A band-filling lower bound for the Hubbard model on the square lattice at n = 1/2

Spin-½ electrons move on an infinite two-dimensional lattice. The bond vectors, in the lattice basis, are (1,0), (0,1). Each site has four bonds.

  H = −Σ_bonds t T_ij + Σ_sites U d_i,

with T_ij = Σ_σ (c†_iσ c_jσ + h.c.), n_i = n_i↑ + n_i↓ and d_i = n_i↑ n_i↓. Here t = 1 and U = 6. There are n = 1/2 electrons per site, and e is the ground-state energy per site. How well does Pauli's principle for the Hubbard operators bound e?

Bounds are rounded outwards (lower ones down, upper ones up). Gaps and percentages come from the printed numbers.

All sites are equivalent, so a ground state averaged over lattice symmetries and spin rotations has ⟨n_iσ⟩ = 1/4. Split c_σ into ξ_σ = c_σ(1 − n_−σ) and η_σ = c_σ n_−σ. Their mean anticommutators are 3/4 and 1/4, with no cross term. On a site Σ_σ η†η = 2d and ξ†η = 0, so for any μ and λ, H − μN is a quadratic form in (ξ, η). Each level ε of the hopping matrix gives it the block [[ε − μ, ε − λ], [ε − λ, ε − μ + 3]]. Since 0 ≤ A†A ≤ {A, A†} for any sum A of these operators, the matching block of occupations lies between 0 and diag(3/4, 1/4). Its least energy f is the sum of the negative eigenvalues of that diagonal matrix times the form's block. They solve E² − τE + D = 0, with τ the product's trace and D its determinant. With both spins,
  e ≥ 0.5μ + 2 avg f(ε),
where avg is the mean over the levels.

The band is ε = −2 cos k₁ − 2 cos k₂. Let w sum the products of t over the walks of j steps from the origin to each site. By j:
    1: 1 on (−1,0), (0,−1), (0,1), (1,0). Σw² = 4.
    2: 4 on (0,0); 2 on (−1,−1), (−1,1), (1,−1), (1,1); 1 on (−2,0), (0,−2), (0,2), (2,0). Σw² = 36.
    3: 9 on (−1,0), (0,−1), (0,1), (1,0); 3 on (−2,−1), (−2,1), (−1,−2), (−1,2), (1,−2), (1,2), (2,−1), (2,1); 1 on (−3,0), (0,−3), (0,3), (3,0). Σw² = 400.
    4: 36 on (0,0); 24 on 4 sites; 16 on 4 sites; 6 on 4 sites; 4 on 8 sites; 1 on 4 sites. Σw² = 4900.
    5: 100 on 4 sites; 50 on 8 sites; 25 on 4 sites; 10 on 8 sites; 5 on 8 sites; 1 on 4 sites. Σw² = 63504.
    6: 400 on (0,0); 300 on 4 sites; 225 on 4 sites; 120 on 4 sites; 90 on 8 sites; 36 on 4 sites; 20 on 4 sites; 15 on 8 sites; 6 on 8 sites; 1 on 4 sites. Σw² = 853776.
The moment M_j = avg ε^j is (−1)^j w at the start, and M_2j = Σw². So M_2 = 4, M_4 = 36, M_6 = 400 and M_8 = 4900, and odd ones vanish.

A site's |t| add up to 4, so x = ε/4 lies in [−1, 1], and any polynomial p(x) ≤ f there gives a bound. It suffices that p ≤ 0, p ≤ τ and p² − τp + D ≥ 0, which exact root isolation confirms. The mean of x^j is M_j/4^j, shown rounded where it is long.
  μ = −0.7, λ = −1.9: τ = ε + 1.45, D = 0.1125ε − 0.19125, p = −1.525x² + 1.066x − 0.205, and −0.35 + 2(−0.205 − 1.525 × 0.25) gives e ≥ −1.5225.
  μ = −1.4, λ = −2.6: τ = ε + 2.15, D = 0.1125ε − 0.1125, p = −0.331x⁴ + 0.85x³ − 0.807x² + 0.337x − 0.053, and −0.7 + 2(−0.053 − 0.807 × 0.25 − 0.331 × 0.14063) gives e ≥ −1.3026.
  μ = −1.2, λ = −2.3: τ = ε + 1.95, D = 0.15ε − 0.046875, p = 0.473x⁶ − 0.672x⁵ − 0.576x⁴ + 1.558x³ − 1.035x² + 0.278x − 0.027, and −0.6 + 2(−0.027 − 1.035 × 0.25 − 0.576 × 0.14063 + 0.473 × 25/256) gives e ≥ −1.2412.
For the last, with each entry rounded from its exact value:
ε | τ | D | roots | f | p
−4 | −2.050 | −0.647 | −2.328, 0.278 | −2.328 | −2.329
−3 | −1.050 | −0.497 | −1.404, 0.354 | −1.404 | −1.414
−2 | −0.050 | −0.347 | −0.614, 0.564 | −0.614 | −0.627
−1 | 0.950 | −0.197 | −0.175, 1.125 | −0.175 | −0.187
0 | 1.950 | −0.047 | −0.024, 1.974 | −0.024 | −0.027
1 | 2.950 | 0.103 | 0.035, 2.915 | 0 | −0.001
2 | 3.950 | 0.253 | 0.065, 3.885 | 0 | −0.002
3 | 4.950 | 0.403 | 0.083, 4.867 | 0 | −0.001
4 | 5.950 | 0.553 | 0.094, 5.856 | 0 | −0.001

Upper bounds come from trial states. Uncorrelated sites, filled at random so as to minimize just the on-site terms, have energy 0. A Hartree–Fock state in a quadrupled cell (local spins up to 0.14, hardly any net spin) gives e ≤ −0.9517. Separate strips holding 7/8 of the bonds, in matrix-product states of bond dimension 120, give e ≤ −0.9970. A gap is the distance from a lower bound to −0.9970, relative to the energy 0.9970 gained over the uncorrelated sites.

Higher degrees use longer walks:
highest degree allowed | μ | λ | lower bound | gap | seconds
2 | −0.7 | −1.9 | −1.5225 | 53% | 0.2
4 | −1.4 | −2.6 | −1.3026 | 31% | 0.1
6 | −1.2 | −2.3 | −1.2412 | 24% | 0.1
8 | −1.15 | −2.09 | −1.2116 | 22% | 0.2
12 | −1.13 | −1.98 | −1.2037 | 21% | 0.3
16 | −1.12 | −1.93 | −1.2018 | 21% | 0.4
24 | −1.13 | −1.92 | −1.2000 | 20% | 0.8

Bounding the two parts of H separately gives −1.3207 for the free band (at degree 24) and 0 for the on-site term, a gap of 32%. The table's last row closes 37% of that. With λ = μ, so that no multiple of ξ†η = 0 is added to H − μ Σ c†c, degree 24 gives −1.2633 in place of −1.2000.

Anderson's bound instead spreads one cell of H − μN over equivalent terms of an operator h on the sites 00 01 02 10 11 12, numbered from 1, and takes its lowest level over all particle numbers. Sites are named by position, so 10 is the site at (1,0). The best weights, at μ = −0.65, round to
  h = −1.38(T_12 + T_23 + T_45 + T_56)/4 − 0.29(T_14 + T_36)/2 − 0.33 T_25 + 2.48(d_1 + d_3 + d_4 + d_6)/4 + 3.52(d_2 + d_5)/2 + 0.31(n_1 + n_3 + n_4 + n_6)/4 + 0.34(n_2 + n_5)/2.
With 0, 1, 2, … electrons the lowest levels are about 0.00, −0.60, −1.056, −1.069, −1.062, −0.89, −0.65, −0.01, 0.75, 1.71, 2.85, 4.89, 7.30. The proved minimum gives e ≥ −1.0687 − 0.65 × 0.5 = −1.3937. A separate certificate, not shown, has less rounded coefficients, and its own minimum over all particle numbers gives −1.3936.
Below, U varies, and new upper bounds are from mean-field states.
U | separate parts | degree 24 | cluster | upper bound
1.5 | −1.3207 | −1.2573 | −1.5291 | −1.2182
3 | −1.3207 | −1.2279 | −1.4722 | −1.1248
6 | −1.3207 | −1.2000 | −1.3936 | −0.9970
12 | −1.3207 | −1.1767 | −1.3118 | −0.8105
24 | −1.3207 | −1.1592 | −1.2487 | −0.8105
The cluster never beats the degree-24 bound here.

Result: −1.2000 ≤ e ≤ −0.9970, a gap of 20%. The lower bound comes from band filling at degree 24, by a separate certificate that is not shown. The best mean-field energy found, −0.9517, is too high by 0.0453 to 0.2483.